Weighted clusters for the mixed-spin (1, 1/2) Heisenberg model on a partly bond-decorated prismatic pentagonal lattice, J = (1, 1, 1)

Spins 1 (A sites) and 1/2 (B and C sites) sit on the infinite prismatic pentagonal lattice with an extra site on each bond of one kind. Its 2D cell has four sites (A, B1, B2, C), and B2(−1,0) is B2 shifted by (−1,0) cells. Each cell's six bonds form three symmetry classes:
class 1, J₁ = 1: B1–B2, B1–B2(−1,0) (original bonds, making chains)
class 2, J₂ = 1: A–B1, A–B2(0,−1) (original bonds, making three-site paths)
class 3, J₃ = 1: A–C, A–C(1,0) (making chains)
H = Σ J Sᵢ·Sⱼ counts each bond once, with ħ = 1. Bound the ground-state energy per site, e.

Bounds are rounded outwards (lower ones down, upper ones up). Gaps and percentages come from the printed numbers.

Let c₁, c₂, c₃ be the means of ⟨S·S⟩ over each class. Then e = 0.5 c₁ + 0.5 c₂ + 0.5 c₃. Adding angular momenta shows 2c₃ ≥ −3/2 on a two-arm star (C, A, A(−1,0)), 2c₁ + c₂ ≥ −3/2 on a three-arm star (B1, B2, B2(−1,0), A) and 2c₂ + 2c₃ ≥ −3 on a four-arm star (A, B1, C, B2(0,−1), C(1,0)). Multiplying by 0.125, 0.25 and 0.125 and summing gives e ≥ −0.9375.

Any state bounds e from above. These repeat a unit along the given cell vectors, perhaps with commuting or disjoint gates on top, so that interval arithmetic can evaluate them on the infinite lattice.
optimized unit | repeated by | e ≤
eight unentangled spins | (1,0) (1,−2) | −0.625 + 10⁻⁶
eight spins with 12 commuting gates exp(−iθSᶻSᶻ), one a bond, in local axes | (1,0) (1,−2) | −0.7993
one 13-site and one 11-site cluster | (3,0) (1,−2) | −0.7788
one 10-site and one 6-site cluster joined by two 4-site, two 3-site and one 2-site gate | (2,0) (1,−2) | −0.8287

For Anderson's cluster bound, spread one cell's total couplings, 2 for c₁, 2 for c₂ and 2 for c₃, over the matching terms in a cluster, to make an operator W. Averaged over its symmetry copies, ⟨W⟩ = 4e in the ground state, so e ≥ λ/4 for its lowest eigenvalue λ. The weights can be tuned, and other terms added with weights that cancel over equivalent places, since neither changes that average. These are five of 38 clusters tried with tuned weights, each the best trade-off of bound and simplicity in its size range, except V, picked as a weaker contrast:
I, A with its four neighbours and two further sites: A, B1, B2(0,−1), C, C(1,0), B1(0,−1), B1(1,−1)
II, a class-3 bond with three of its four neighbours and four further sites: A, C, A(−1,0), B1, B2(0,−1), B1(0,−1), B2(−1,0), B2, B1(1,−1)
III, A with its four neighbours and six further sites: A, C, C(1,0), B1, B2(0,−1), A(1,0), A(−1,0), B2, B1(0,−1), B2(−1,0), B1(1,−1)
IV, a class-3 bond with its four neighbours and seven further sites: A, C, A(−1,0), C(1,0), A(1,0), B1, B2(0,−1), B1(−1,0), B2(−1,−1), B1(0,−1), B2(−1,0), B2, B1(1,−1)
V, A with its four neighbours and eight further sites: A, C, C(1,0), B1, B2(0,−1), B2, B1(0,−1), B2(−1,0), B1(1,−1), B1(1,0), B1(−1,0), B2(1,−1), B2(−1,−1)

The table has certified lower bounds on e, with the number of free weights in brackets. The gap is from a row's best bound to the best trial state's energy, relative to that energy's magnitude, 0.8287.
cluster | sites | bonds by class | equal weights | tuned weights | added pair terms | added four-site terms | gap | seconds
I | 7 | 2+2+2 | −0.9627 | −0.9482 (1) | −0.9482 (2) | −0.9482 (5) | 14% | 0.2
II | 9 | 4+2+2 | −0.9114 | −0.9058 (2) | −0.9024 (6) | −0.9022 (33) | 8.9% | 0.5
III | 11 | 4+2+4 | −0.8981 | −0.8777 (1) | −0.8746 (2) | −0.8743 (5) | 5.5% | 0.8
IV | 13 | 6+4+4 | −0.9039 | −0.8764 (6) | −0.8679 (24) | not run | 4.7% | 7
V | 13 | 8+2+2 | −0.9626 | −0.9195 (1) | −0.8886 (5) | not run | 7.2% | 1
On IV, tuned weights close 37% of the gap from −0.9039 and added pair terms 11%. The 11 sites of III beat the 13 of V by 0.0143.

Number the sites of III from 1 to 11. Each row's terms share its weight evenly.
for | terms | equal weight | mean in a ground state of that W | tuned weight
c₁ | 4–8, 4–10, 5–9, 5–11 | 2 | −0.314 | 2
c₂ | 1–4, 1–5 | 2 | −0.794 | 2
c₃ | 1–2, 1–3 | 1 | −0.497 | 1.4
c₃ | 2–7, 3–6 | 1 | −0.879 | 0.6
Equal weights let c₃ be −0.879 on 2–7 but −0.497 on the equivalent 1–2. Tuning gives these two terms the weights 0.30 and 0.70, and both means become −0.683 in a mixture of the tuned W's lowest states. For total Sᶻ = 1, 2, 3, 4, 5, W's lowest levels are −3.5109, −3.5109, −3.5109, −2.8801, −2.1066, and no other sector goes below the least of them. With these rounded weights, interval Cholesky factorization proves W ≥ −3.5109, so e ≥ −0.8778. The table's −0.8777 comes from a separate certificate, with the weights tuned to seven decimals.

That optimum still tells apart operators that the lattice makes equivalent. Added terms equalize the set below.
added terms | mean beforehand | weight
S·S on 1–8, 1–9, 1–10, 1–11 | 0.406 | −0.28
S·S on 6–8, 6–11, 7–9, 7–10 | 0.463 | 0.28
The four earlier weights are now 2, 2, 1.42, 0.58. With this rounding, W ≥ −3.4987, so e ≥ −0.8747, a gain of 0.0031. The table's −0.8746 comes from a separate certificate, with the weights tuned to seven decimals.

The best lower bound is the table's entry for IV with added pair terms, whose certificate isn't printed. So −0.8679 ≤ e ≤ −0.8287, which is 0.2037 to 0.2429 below the unentangled state's −0.625. Quantum Monte Carlo on 800 sites at temperature 1/20 gives an uncertified −0.8379 ± 0.0001, 77% of the way from the lower bound to the upper.
uncertified mean | optimum of cluster IV | best trial state | difference × coefficient in e
c₁ | −0.3355 | −0.3090 | 0.0133
c₂ | −0.7165 | −0.6834 | 0.0166
c₃ | −0.6837 | −0.6650 | 0.0094
The last column adds up to 0.0393, which differs from cluster IV's gap of 0.0392 owing to rounding.

Retuning cluster III, without added terms, at other values of J₂ gives these bounds, beside its uncertified means:
J₂ | e ≥ | c₁ | c₂ | c₃
0.25 | −0.6523 | −0.47 | −0.39 | −0.73
0.5 | −0.7131 | −0.43 | −0.57 | −0.72
0.75 | −0.7905 | −0.38 | −0.66 | −0.70
1.25 | −0.9712 | −0.32 | −0.77 | −0.66
1.5 | −1.0690 | −0.30 | −0.80 | −0.64
2 | −1.2740 | −0.27 | −0.84 | −0.60
Used as a trial state at another J₂, the original ground state has energy e + (0.5 c₂)(J₂ − 1), which can't be below that row's bound. Since e ≤ −0.8287, J₂ = 2 gives c₂ ≥ (−1.2740 + 0.8287)/0.5 ≥ −0.891 and J₂ = 0.25 gives c₂ ≤ (−0.6523 + 0.8287)/(−0.375) ≤ −0.470.